Two-electron density-matrix bounds for the pentazolate ion (N₅⁻), (6e, 5o)

The model geometry is planar D5h, with these bond lengths in Å: N1–N2, N1–N5, N2–N3, N3–N4, N4–N5 1.31. H is the Coulomb Hamiltonian of 6 electrons in the 5 natural orbitals of a ¹A₁ CASSCF/cc-pVDZ solution, with 15 inner orbitals (9 a₁, 6 b₂) kept full. This finite model is defined by its integrals in double precision, and its lower bounds say nothing about the continuum.

Orbitals (C2v labels; main atomic weights):
1 (b₁): π(N–N); N 2p 100%
2 (a₂): π(N2–N3, N4–N5); N2/N5 2p 72%, N3/N4 2p 27%
3 (b₁): π(N–N); N3/N4 2p 52%, N1 2p 40%
4 (a₂): π*(N–N); N3/N4 2p 72%, N2/N5 2p 28%
5 (b₁): π*(N1–N2, N1–N5); N2/N5 2p 52%, N1 2p 40%

The determinant Φ with occupations |22200⟩ lies at −272.2071 hartree. E is H's lowest singlet eigenvalue, in millihartree (mEh) from there, and −E will be called the correlation energy. How closely does each positivity condition bound E, and what does it forbid?

Energy bounds are rounded outwards (lower ones down, upper ones up). The gaps and percentages that follow come from the printed numbers, and are rounded down where marked ≥.

⟨H⟩ is linear in the one- and two-electron density matrices (the moments), so its minimum under conditions that every state obeys is a lower bound, here certified in interval arithmetic. The minimizing moments are called the optimum. With annihilators a, occupations n = a†a and their total N, ⟨B†B⟩ ≥ 0 for any linear combination B of monomials aa (D), a†a† (Q) or a†a (G). For aaa (T1) or a†aa (T2), the three-electron terms cancel in ⟨B†B + BB†⟩ ≥ 0. The moments are spin-invariant, and obey the sum rules ⟨X(N − 6)⟩ = ⟨XS_z⟩ = 0 for X = 1 or a†a. So the 6 electrons form 6 singlet and 9 triplet pairs, and the 4 holes 3 and 3. The 106 distinct moments fill blocks of these sizes.
operators | A₁ | A₂ | B₁ | B₂
D, Q, spin 0 | 9 | 0 | 0 | 6
D, Q, spin 1 | 4 | 0 | 0 | 6
G, spin 0 | 13 | 0 | 0 | 12
G, spin 1 | 13 | 0 | 0 | 12
T1, spin 1/2 | 0 | 20 | 20 | 0
T1, spin 3/2 | 0 | 6 | 4 | 0
T2, spin 1/2 | 0 | 62 | 63 | 0
T2, spin 3/2 | 0 | 26 | 24 | 0

H couples Φ by V = 80 mEh to a function with occupations |11211⟩ that lies Δ = 1046 above it, so those two alone reach about Δ/2 − √(V² + Δ²/4) = −6.1. Full CI (28 ¹A₁ functions) gives a state Ψ with the leading weights |22200⟩ 0.927, |11211⟩ 0.012, |21111⟩ 0.0097, |22020⟩ 0.0085, |20220⟩ 0.0085, |22002⟩ 0.0085 and occupations 1.967, 1.943, 1.943, 0.074, 0.074. Ψ proves E ≤ −67.7211 and is numerically exact, so a lower bound's gap to that is its own slack. Among cheaper upper bounds, CISD (16 functions) gives −65.90 and CISDT (24 functions) gives −65.91.

In the ladder, Pauli caps each spin orbital at one electron. An eigenvalue is the least value of a condition's mean square over B with coefficients of norm 1, and the last column has those below −10⁻⁵ of the next two conditions, at each optimum.
conditions | E ≥ | gap | gap over −E | seconds | eigenvalues
D | −1509 | 1441.2789 | 2128% | 0.01 | Q −1.3, G −3.2
D+Pauli | −1252 | 1184.2789 | 1749% | 0.02 | Q −0.91, G −2.6
DQ | −146.6 | 78.8789 | 116% | 0.04 | G −0.24, T1 −0.14
DG | −95.3 | 27.5789 | 41% | 0.03 | Q −0.063, T1 −0.038
DQG | −73.47 | 5.7489 | 8.5% | 0.06 | T1 −0.010, T2 −0.012
DQG+T1 | −68.682 | 0.9609 | 1.4% | 0.07 | T2 −0.0010
DQG+T2 | −67.8158 | 0.0947 | 0.14% | 0.2 | T1 −0.00024
DQG+T1+T2 | −67.8005 | 0.0794 | 0.12% | 0.2 | –

D alone lets orbital 1 [π(N–N)] hold 2.82 electrons, and Pauli closes 18% of the D gap.

The D+Pauli optimum violates Q, for example on orbitals 1, 3 [π(N–N)]. Take B₁ = a†₃↑a†₃↓ and B₂ = a†₁↑a†₁↓.
rounded mean of | Ψ | D+Pauli
B₁†B₁ = (1−n₃↑)(1−n₃↓) = 1 − n₃↑ − n₃↓ + n₃↑n₃↓ | 0.018 | 0.931
B₂†B₂ = (1−n₁↑)(1−n₁↓) = 1 − n₁↑ − n₁↓ + n₁↑n₁↓ | 0.005 | 0.897
B₁†B₂ = a₃↓a₃↑a†₁↑a†₁↓ = a†₁↑a†₁↓a₃↓a₃↑ | 0.009 | −1.746
In the last column the cross term's size exceeds the Cauchy–Schwarz limit √(0.931×0.897) = 0.914. For B = B₁ + B₂, ⟨B†B⟩ = 0.931 + 0.897 − 2×1.746 = −1.664, against 0.041 in Ψ. In all, Q closes 93% of the D+Pauli gap. Imposing this 2×2 block alone gives E ≥ −1216, or 3.3% of the gain from Q. All of Q on these 2 orbitals gives E ≥ −1140, or 10% of that gain.

The DQ optimum violates G, for example on orbitals 2 [π(N2–N3, N4–N5)] and 3 [π(N–N)]. Take B₁ = a†₂↑a₃↑ and B₂ = a†₃↓a₂↓.
rounded mean of | Ψ | DQ
B₁†B₁ = (1−n₂↑)n₃↑ = n₃↑ − n₂↑n₃↑ | 0.025 | 0.002
B₂†B₂ = n₂↓(1−n₃↓) = n₂↓ − n₂↓n₃↓ | 0.025 | 0.002
B₁†B₂ = a†₃↑a₂↑a†₃↓a₂↓ = a†₃↑a†₃↓a₂↓a₂↑ | 0.017 | 0.097
In the last column the cross term's size exceeds the Cauchy–Schwarz limit √(0.002×0.002) = 0.002. For B = B₁ − B₂, ⟨B†B⟩ = 0.002 + 0.002 − 2×0.097 = −0.190, against 0.016 in Ψ. In all, G closes 93% of the DQ gap. Imposing this 2×2 block alone gives E ≥ −135.7, or 15% of the gain from G. All of G on these 2 orbitals gives E ≥ −129.5, or 23% of that gain.

The DG optimum violates Q, for example on orbitals 2 [π(N2–N3, N4–N5)], 3 [π(N–N)] and 4 [π*(N–N)]. Take B₁ = a†₄↑a†₄↓, B₂ = a†₃↑a†₃↓ and B₃ = a†₂↑a†₂↓.
rounded mean of | Ψ | DG
B₁†B₁ = (1−n₄↑)(1−n₄↓) = 1 − n₄↑ − n₄↓ + n₄↑n₄↓ | 0.952 | 0.936
B₂†B₂ = (1−n₃↑)(1−n₃↓) = 1 − n₃↑ − n₃↓ + n₃↑n₃↓ | 0.018 | 0.026
B₃†B₃ = (1−n₂↑)(1−n₂↓) = 1 − n₂↑ − n₂↓ + n₂↑n₂↓ | 0.018 | 0.026
B₁†B₂ = a₄↓a₄↑a†₃↑a†₃↓ = a†₃↑a†₃↓a₄↓a₄↑ | −0.092 | −0.139
B₁†B₃ = a₄↓a₄↑a†₂↑a†₂↓ = a†₂↑a†₂↓a₄↓a₄↑ | −0.092 | −0.139
B₂†B₃ = a₃↓a₃↑a†₂↑a†₂↓ = a†₂↑a†₂↓a₃↓a₃↑ | 0.017 | −0.011
For B = B₁ + 3B₂ + 3B₃, the last column gives ⟨B†B⟩ = 0.936 + 9×0.026 + 9×0.026 − 6×0.139 − 6×0.139 − 18×0.011 = −0.462, against 0.478 in Ψ. In all, Q closes 79% of the DG gap. Imposing this 3×3 block alone gives E ≥ −94.3, or 4.6% of the gain from Q. All of Q on these 3 orbitals gives E ≥ −94.3, or 4.6% of that gain.

The DQG optimum violates T1, for example on orbitals 1 [π(N–N)], 2 [π(N2–N3, N4–N5)], 3 [π(N–N)], 4 [π*(N–N)] and 5 [π*(N1–N2, N1–N5)]. Take B₁ = a₃↑a₂↑a₁↓, B₂ = a₃↑a₂↓a₁↑, B₃ = a₅↓a₄↑a₃↑ and B₄ = a₅↑a₄↓a₃↑ (braces are anticommutators).
rounded mean of | Ψ | DQG
{B₁†, B₁} = n₁↓n₂↑n₃↑ + (1−n₁↓)(1−n₂↑)(1−n₃↑) = 1 − n₁↓ − n₂↑ − n₃↑ + n₁↓n₂↑ + n₁↓n₃↑ + n₂↑n₃↑ | 0.9421 | 0.9372
{B₂†, B₂} = n₁↑n₂↓n₃↑ + (1−n₁↑)(1−n₂↓)(1−n₃↑) | 0.9347 | 0.9283
{B₃†, B₃} = n₃↑n₄↑n₅↓ + (1−n₃↑)(1−n₄↑)(1−n₅↓) | 0.0076 | 0.0080
{B₄†, B₄} = n₃↑n₄↓n₅↑ + (1−n₃↑)(1−n₄↓)(1−n₅↑) | 0.0076 | 0.0080
{B₁†, B₂} = [n₃↑ + (1−n₃↑)]a†₁↓a†₂↑a₂↓a₁↑ = a†₁↓a†₂↑a₂↓a₁↑ | −0.0058 | −0.0061
{B₁†, B₃} = [n₃↑ + (1−n₃↑)]a†₁↓a†₂↑a₅↓a₄↑ = a†₁↓a†₂↑a₅↓a₄↑ | −0.0526 | −0.0581
{B₁†, B₄} = [n₃↑ + (1−n₃↑)]a†₁↓a†₂↑a₅↑a₄↓ = a†₁↓a†₂↑a₅↑a₄↓ | 0.0526 | 0.0581
{B₂†, B₃} = [n₃↑ + (1−n₃↑)]a†₁↑a†₂↓a₅↓a₄↑ = a†₁↑a†₂↓a₅↓a₄↑ | 0.0526 | 0.0581
{B₂†, B₄} = [n₃↑ + (1−n₃↑)]a†₁↑a†₂↓a₅↑a₄↓ = a†₁↑a†₂↓a₅↑a₄↓ | −0.0526 | −0.0581
{B₃†, B₄} = [n₃↑ + (1−n₃↑)]a†₄↑a†₅↓a₅↑a₄↓ = a†₄↑a†₅↓a₅↑a₄↓ | −0.0042 | −0.0025
For B = B₁ − B₂ + 7B₃ − 7B₄, the last column gives ⟨B†B + BB†⟩ = 0.9372 + 0.9283 + 49×0.0080 + 49×0.0080 + 2×0.0061 − 14×0.0581 − 14×0.0581 − 14×0.0581 − 14×0.0581 + 98×0.0025 = −0.3469, against 0.0992 in Ψ. In all, T1 closes 83% of the DQG gap. Imposing this 4×4 block alone gives E ≥ −73.32, or 3.1% of the gain from T1.

The DQG optimum violates T2, for example on orbitals 1, 3 [π(N–N)] and 5 [π*(N1–N2, N1–N5)]. Take B₁ = a†₁↓a₅↑a₃↑, B₂ = a†₅↓a₅↑a₃↑ and B₃ = a†₃↓a₅↑a₃↑.
rounded mean of | Ψ | DQG
{B₁†, B₁} = (1−n₁↓)n₃↑n₅↑ + n₁↓(1−n₃↑)(1−n₅↑) = n₁↓ − n₁↓n₃↑ − n₁↓n₅↑ + n₃↑n₅↑ | 0.0147 | 0.0132
{B₂†, B₂} = n₃↑n₅↑(1−n₅↓) + (1−n₃↑)(1−n₅↑)n₅↓ | 0.0074 | 0.0078
{B₃†, B₃} = n₃↑(1−n₃↓)n₅↑ + (1−n₃↑)n₃↓(1−n₅↑) | 0.0074 | 0.0066
{B₁†, B₂} = −[n₃↑n₅↑ − (1−n₃↑)(1−n₅↑)]a†₅↓a₁↓ = (1 − n₃↑ − n₅↑)a†₅↓a₁↓ | 0.0000 | 0.0015
{B₁†, B₃} = −[n₃↑n₅↑ − (1−n₃↑)(1−n₅↑)]a†₃↓a₁↓ = (1 − n₃↑ − n₅↑)a†₃↓a₁↓ | 0.0091 | 0.0097
{B₂†, B₃} = −[n₃↑n₅↑ − (1−n₃↑)(1−n₅↑)]a†₃↓a₅↓ = (1 − n₃↑ − n₅↑)a†₃↓a₅↓ | −0.0001 | −0.0027
For B = B₁ − B₂ − 2B₃, the last column gives ⟨B†B + BB†⟩ = 0.0132 + 0.0078 + 4×0.0066 − 2×0.0015 − 4×0.0097 − 4×0.0027 = −0.0052, against 0.0149 in Ψ. In all, T2 closes 98% of the DQG gap. Imposing this 3×3 block alone gives E ≥ −73.43, or 0.7% of the gain from T2. All of T2 on these 3 orbitals gives E ≥ −73.17, or 5.3% of that gain.

The DQG+T1 optimum violates T2, for example on orbitals 1 [π(N–N)], 2 [π(N2–N3, N4–N5)], 3 [π(N–N)], 4 [π*(N–N)] and 5 [π*(N1–N2, N1–N5)]. Take B₁ = a†₁↓a₅↑a₄↑, B₂ = a†₃↓a₂↑a₁↑, B₃ = a†₂↓a₃↑a₁↑ and B₄ = a†₁↓a₃↑a₂↑, with {B₁†, B₂} = {B₁†, B₃} = 0.
rounded mean of | Ψ | DQG+T1
{B₁†, B₁} = (1−n₁↓)n₄↑n₅↑ + n₁↓(1−n₄↑)(1−n₅↑) = n₁↓ − n₁↓n₄↑ − n₁↓n₅↑ + n₄↑n₅↑ | 0.93086 | 0.92978
{B₂†, B₂} = n₁↑n₂↑(1−n₃↓) + (1−n₁↑)(1−n₂↑)n₃↓ | 0.02049 | 0.02095
{B₃†, B₃} = n₁↑(1−n₂↓)n₃↑ + (1−n₁↑)n₂↓(1−n₃↑) | 0.02049 | 0.02095
{B₄†, B₄} = (1−n₁↓)n₂↑n₃↑ + n₁↓(1−n₂↑)(1−n₃↑) | 0.00854 | 0.00915
{B₁†, B₄} = [(1−n₁↓) + n₁↓]a†₄↑a†₅↑a₃↑a₂↑ = a†₄↑a†₅↑a₃↑a₂↑ | −0.05614 | −0.06151
{B₂†, B₃} = −[n₁↑ + (1−n₁↑)]a†₂↑a†₂↓a₃↓a₃↑ = −a†₂↑a†₂↓a₃↓a₃↑ | −0.01726 | −0.01667
{B₂†, B₄} = [n₂↑ + (1−n₂↑)]a†₁↑a†₁↓a₃↓a₃↑ = a†₁↑a†₁↓a₃↓a₃↑ | 0.00925 | 0.00995
{B₃†, B₄} = −[n₃↑ + (1−n₃↑)]a†₁↑a†₁↓a₂↓a₂↑ = −a†₁↑a†₁↓a₂↓a₂↑ | −0.00925 | −0.00995
For B = B₁ − 4B₂ + 4B₃ + 14B₄, the last column gives ⟨B†B + BB†⟩ = 0.92978 + 16×0.02095 + 16×0.02095 + 196×0.00915 − 28×0.06151 + 32×0.01667 − 112×0.00995 − 112×0.00995 = −0.02406, against 0.16878 in Ψ. In all, T2 closes 92% of the DQG+T1 gap. Imposing this 4×4 block alone gains next to nothing.

The optima's moments, here and above, are uncertified. In this selection, n with no arrow counts both spins, and S is an orbital's spin.
rounded mean of | Ψ | DQG+T1+T2 | DQG+T1 | DQG | DQ
n₁ | 1.967 | 1.967 | 1.965 | 1.961 | 1.976
n₂, n₃ | 1.943 | 1.943 | 1.941 | 1.931 | 1.859
n₄, n₅ | 0.074 | 0.074 | 0.076 | 0.089 | 0.153
a†₄↑a†₄↓a₂↓a₂↑ | −0.092 | −0.092 | −0.091 | −0.105 | −0.225
a†₄↑a†₄↓a₁↓a₁↑ | −0.049 | −0.049 | −0.053 | −0.039 | −0.022
a†₃↑a†₃↓a₂↓a₂↑ | 0.017 | 0.017 | 0.017 | 0.021 | 0.097
S₁·S₂ | −0.009 | −0.009 | −0.009 | −0.009 | −0.013
S₄·S₅ | −0.006 | −0.006 | −0.006 | −0.004 | 0.037

So −67.8005 ≤ E ≤ −67.7211. CISD provably holds at least 65.90/73.47 ≥ 89.6% of the correlation energy by DQG, and 65.90/67.8005 ≥ 97.1% by DQG+T1+T2.